Is there a gap in a qutrit chain with the moves 01 ↔ 02 ↔ 21 and 10 ↔ 22?

Each site of an infinite chain has the states |0⟩, |1⟩, |2⟩, and H = Σhᵢ, where hᵢ acts on 2 consecutive sites as P₁ + 3P₂ + P₃, with orthogonal projectors on
P₁: 2|01⟩ + |02⟩ + |21⟩
P₂: |10⟩ − 3|22⟩
P₃: the span of |11⟩, |12⟩, |20⟩
Bound Δ, the infimum of the positive spectrum over all finite defects and domain walls between zero-energy states.

All bounds are rounded outwards (lower ones down, upper ones up). The percentage width comes from the printed bounds, as does the percentage after “at least”, which is rounded down.

Up to period 3, the repeating pattern on which no term acts is 0.

Upper bounds. H maps a finite defect in such patterns only to other shapes and positions of it, and any positive level among these is at least Δ (z is the Bloch phase per step, tried at ±1). A search of hundreds of defects for low levels gave this example:
- …000 21022 000… reaches more than 1000 shapes. Keeping 3, 10, 40, 200, 1000 of them, always adding the narrowest neighbour (widths up to 5, 5, 5, 6, 7), and minimizing ⟨H²⟩/⟨H⟩, which ignores zero modes, gives Δ ≤ 2.43, 1.05, 0.20503, 0.20475, 0.20474, the last at z = 1.

On 3 sites, h₁+h₂ splits the strings on which it acts into connected classes:
001 002 011 021 211: [[4,2,0,2,0], [2,1,0,1,0], [0,0,10,2,2], [2,1,2,2,1], [0,0,2,1,7]]/6, characteristic polynomial x(x − 1)²(36x² − 72x + 5), eigenvalues 0, (6 − √31)/6, 1 (×2), (6 + √31)/6
the 13 strings connected to 010: eigenvalues 0.00181, 0.207, 0.549, 0.628, …
100 220: [[3,−9], [−9,37]]/10, characteristic polynomial 10x² − 40x + 3, eigenvalues (20 − √370)/10, (20 + √370)/10
110 122: [[13,−9], [−9,37]]/10, eigenvalues 1, 4
111 (and 2 more with this spectrum): 2
200: 1

Lower bounds. Let εₘ be the least nonzero level of m consecutive terms with open ends. Terms more than 1 apart commute, so their products are ≥ 0, and ‖h‖ ≤ 3. Squaring the block and adding its translates, as Knabe did, then gives Δ ≥ (mεₘ − 3)/(m − 1), which no length below makes positive. More flexibly, a semidefinite program makes Σᵢⱼhᵢhⱼ/(m − |i − j|) − γΣhᵢ/m + Y⊗1 − 1⊗Y ≥ 0 on the block, where Y acts on the excited states of m − 1 terms, within each class of strings that they connect. Over all translates Y cancels and only distant products are missing, so H² ≥ γH and Δ ≥ γ.
m | largest matrix | εₘ ≥ | in the class of | unknowns in Y | γ | seconds
2 | 13 | 0.00181 | 010 | 5 | fails (≈ −2.4) | 0.03
3 | 62 | 0.0727 | 0001 | 111 | fails (≈ −0.017) | 0.09
4 | 219 | 0.0727 | 00001 | 1988 | 0.20405 | 4

What mattered at m = 4. Each version of that inequality is limited by a worst block state (uncertified), whose products at distance 0, 1, … add up to about the best γ, in units of its energy. With Y = 0 it has 29, 71, ≈0, ≈0% of its energy on successive terms (averaged over degenerate states), whereas Y forces equal shares.
version | % of its energy in the leading parts of h | products by distance | γ
Y = 0 | P₃: 71, P₂: 29 | 1.585, −1.993, ≈0, ≈0 | none
no products beyond distance 1 | P₂: 63, P₃: 19, P₁: 18 | 2.258, −2.644 | none
full | P₂: 44, P₃: 36, P₁: 20 | 1.879, −2.053, 0.356, 0.022 | 0.20405

So 0.20405 ≤ Δ ≤ 0.20474, a width of 0.34% of the upper bound. The level ε₄ ≤ 0.0728, with ≈0, <1, 51, 49% of its energy on successive terms, lies at least 64% below Δ: the ends put it inside the bulk gap.